Stark shift of thiophenol at 10 kV/cm

Treat thiophenol (SMILES Sc1ccccc1), with the dihedral C–C–S–H near 0°, as a rigid rotor with principal axes a, b and c, ignoring nuclear spin and any torsion or inversion (whose tunnelling can average away a component of a real dipole). Its calculated dipole (B3LYP/def2-SVPD) is 0.79 D along the a axis and 0.73 D along the b axis. With no angular momentum about the field, a state is a function of the field's direction n = (x, y, z) in the frame (a, b, c). In GHz, with its rounded rotational constants, a coupling of 0.5034 per D·kV/cm and L = −i n×∇ on the unit sphere,

H = 5.57 L_x² + 1.56 L_y² + 1.22 L_z² − 3.98x − 3.67y.

Bound its lowest eigenvalue E, and how well 10 kV/cm orients the dipole. All claims are about this model, not about experiment.

Bounds, including derived ones and any figure marked "at least", are rounded outwards (lower ones down, upper ones up), and the field term's minimum is rounded down. Gaps and percentages come from the printed bounds.

The field term alone gives E ≥ −5.41381. To use the kinetic energy, take Barta's bound E ≥ min Hψ/ψ with ψ = exp(k·n). The linear part of this local energy is (2.78k_x − 3.98)x + (6.79k_y − 3.67)y, when k_z = 0, and the rest is −5.57(n×k)_x² − 1.56(n×k)_y² − 1.22(n×k)_z². Cancelling the linear part, with k ≈ (1.43, 0.541, 0), proves E ≥ −4.83. The better choice k = (0.76, 0.38, 0) has

Hψ/ψ ≈ −1.8672x − 1.0898y − 0.1762x² + 0.7047xy − 0.7047y² − 1.7054z².

Add 1.706(x² + y² + z² − 1), which is zero, and complete the squares:

1.53(x + 0.2303y − 0.6103)² + 0.9202(y − 0.3585)² + 0.000636z² − 2.394.

Done in exact fractions, this gives E ≥ −2.395.

From above, k = (1, 0.46, 0) has |⟨n⟩| = coth 2|k| − 1/(2|k|) = 0.570542, with |k| = 1.10073, and energy (0.570542/1.10073)(1.39·1² + 3.395·0.46² − 3.98·1 − 3.67·0.46). Hence E ≤ −1.845.

For a convergent ladder, keep the spherical harmonics up to J, and within the rest replace the field term by its minimum, about −5.41381. That lowers H and leaves only shell J + 1 coupled; higher shells lie above 1.22(J + 2)(J + 3) − 5.41381. At J = 0 the coupled levels solve E = −3.98²/[3(−2.634 − E)] − 3.67²/[3(1.376 − E)], the rest of shell 1 lies at 1.716, and the bound is the least of all these.

J | lower | Ritz (upper) | gap/|E| | time
0 | −4.2 | 0 | 225% | 5 ms
1 | −2.00 | −1.70 | 16% | 5 ms
2 | −1.8651 | −1.8594 | 0.31% | 5 ms
3 | −1.863680 | −1.863633 | 0.0025% | 8 ms
4 | −1.8636725 | −1.8636722 | 1.6×10⁻⁵% | 8 ms

So the exponentials miss E by 29% from below and 1.0% from above, and the ladder passes them at J = 1 and J = 2. Second-order perturbation theory, −(3.98²/2.78 + 3.67²/6.79)/3 = −2.561, is too low by at least 0.69. Harmonic libration about the field, with quanta 3.635 and 6.070, gives half their sum less 5.41381, or −0.561, too high by at least 1.3. Taken alone, the dipole along a gives [−1.4098, −1.4097] and the dipole along b gives [−0.62372, −0.62371]; their sum is too low by at least 0.16.

E is concave in the field, and its slope against the relative field is −√(3.98² + 3.67²)⟨cos⟩, for the angle between dipole and field. At 9.9 and 10.1 kV/cm it is at least −1.83394 and −1.89353, against at most −1.86367 midway. So (−1.83394 + 1.86367)/0.01 ≤ √(3.98² + 3.67²)⟨cos⟩ ≤ (−1.86367 + 1.89353)/0.01, and for thiophenol ⟨cos⟩ lies in [0.5491, 0.5516]. The last Ritz state has ⟨n⟩ = (0.525, 0.243, 0), uncertified, for a dipole along (0.735, 0.678, 0). The next eigenvalue of this H, 2.78 above E without a field, lies in [2.837797, 2.837805] by the last row's matrices, which is 4.70146 to 4.70148 above it.

Gaps and ratios use the printed bounds unless stated. Intermediate decimals and uncertified values are each rounded from full precision, but the libration estimate uses the printed ones. The comparisons with E use the table's best bounds, which are tighter than the worked exponentials'.